Anisotropic two-photon Rabi model: bounds on ⟨a†a⟩

A doublet (σz = ±1, σ₊ = σ₋† = |↑⟩⟨↓|) couples to an untruncated oscillator a. In units of a's quantum,
H = a†a + 0.25σz + 0.25(a²σ₊ + a†²σ₋) + 0.2(a†²σ₊ + a²σ₋).
Enclose ⟨a†a⟩ in the lowest of the states that H connects to |0,↓⟩ (no quanta).

Bounds are rounded outwards (lower ones down, upper ones up), and pivots are rounded down. Widths come from the printed numbers.

a²σ₊ annihilates |0,↓⟩, and a†²σ₊ and a†²σ₋ alternately generate |0,↓⟩, |2,↑⟩, |4,↓⟩, |6,↑⟩, |8,↓⟩, …. In this chain d(n) = ⟨n|H|n⟩ and β(n) = ⟨n−1|H|n⟩², counting sites from 0.
|4j,↓⟩: d(2j) = 4j − 0.25, β(2j) = 0.0625(4j)(4j−1).
|4j+2,↑⟩: d(2j+1) = (4j+2) + 0.25 = 4j + 2.25, β(2j+1) = 0.04(4j+2)(4j+1).
Thus d = −0.25, 2.25, 3.75, 6.25, 7.75, 10.25, 11.75, 14.25, … and β = 0, 0.08, 0.75, 1.2, 3.5, 3.6, 8.25, 7.28, ….

The lowest state is a trial state for H + εa†a, whose lowest level therefore obeys E(ε) ≤ E(0) + ε⟨a†a⟩. So E(0) is needed from above, and E(±ε) from below. The state ψ = (200, −24, 5, −1) has Σψ² = 40602 and Σdψ² = −10000 + 1296 + 93.75 + 6.25 = −8604, and the links subtract 2(4800√0.08 + 120√0.75 + 5√1.2) ≥ 2934, so ⟨H⟩ ≤ (−8604 − 2934)/40602 ≤ −0.2841. Its own value of a†a, (1152 + 100 + 6)/40602 ≈ 0.0310, is no bound.

For ε = 0.05, d(2j) = 4.2j − 0.25 and d(2j+1) = 4.2j + 2.35. For any weight q > 0, a link can lower the energy by at most qψ(n)² + (β/q)ψ(n−1)², by a completed square. So H ≥ diag R, with R(n) = d(n) − q(n) − β(n+1)/q(n+1) and q(0) = 0. The weights q(2j) = 0.625(4j) and q(2j+1) = 0.625(4j+2) give
R(2j) = 4.2j − 0.25 − 0.625(4j) − 0.064(4j+1) = 1.444j − 0.314,
R(2j+1) = 4.2j + 2.35 − 0.625(4j+2) − 0.1(4j+3) = 1.3j + 0.8.
Beyond site 3, R(n) ≥ R(4) = 2.574 ≥ x = −0.2828, so there the pivots of H − x, eliminated inwards by p(n) = d(n) − x − β(n+1)/p(n+1), are at least q(n). From q(4) = 5, rounding down:
p(3): 6.8328 − 3.5/5 → 6.1328
p(2): 4.2328 − 1.2/6.1328 → 4.0371
p(1): 2.6328 − 0.75/4.0371 → 2.447
p(0): 0.0328 − 0.08/2.447 → 0.0001
All are positive, so E(0.05) ≥ −0.2828.

For ε = −0.05, d(2j) = 3.8j − 0.25 and d(2j+1) = 3.8j + 2.15. The same q gives R(2j) = 1.044j − 0.314 and R(2j+1) = 0.9j + 0.6. Beyond site 3, R(n) ≥ R(4) = 1.774 ≥ x = −0.286, and from q(4) = 5:
p(3): 6.236 − 3.5/5 → 5.536
p(2): 3.836 − 1.2/5.536 → 3.6192
p(1): 2.436 − 0.75/3.6192 → 2.2287
p(0): 0.036 − 0.08/2.2287 → 0.0001
So E(−0.05) ≥ −0.286.

Hence ⟨a†a⟩ ≥ (−0.2828 + 0.2841)/0.05 = 0.026 and ⟨a†a⟩ ≤ (−0.2841 + 0.286)/0.05 = 0.038. With more digits in the energies, and ⟨a†a⟩ ≈ 0.0319 as the scale:
last site kept | ε | lower | upper | width/⟨a†a⟩
1 | ±0.1 | −0.013 | 0.077 | 2.8
1 | ±0.01 | −0.39 | 0.45 | 26
1 | ±0.001 | −4.15 | 4.22 | 262
3 | ±0.1 | 0.0288 | 0.0358 | 0.22
3 | ±0.01 | 0.0299 | 0.0339 | 0.13
3 | ±0.001 | 0.015 | 0.049 | 1.1
7 | ±0.1 | 0.0289 | 0.0357 | 0.21
7 | ±0.01 | 0.03157 | 0.03224 | 0.021
7 | ±0.001 | 0.031866 | 0.031933 | 0.0021

The curvature −E″(0) ≈ 0.066 adds about 0.066|ε| to the width at small ε, while errors in the energies are divided by |ε|. From the row with last site 7 and ε = ±0.001, 0.031866 ≤ ⟨a†a⟩ ≤ 0.031933.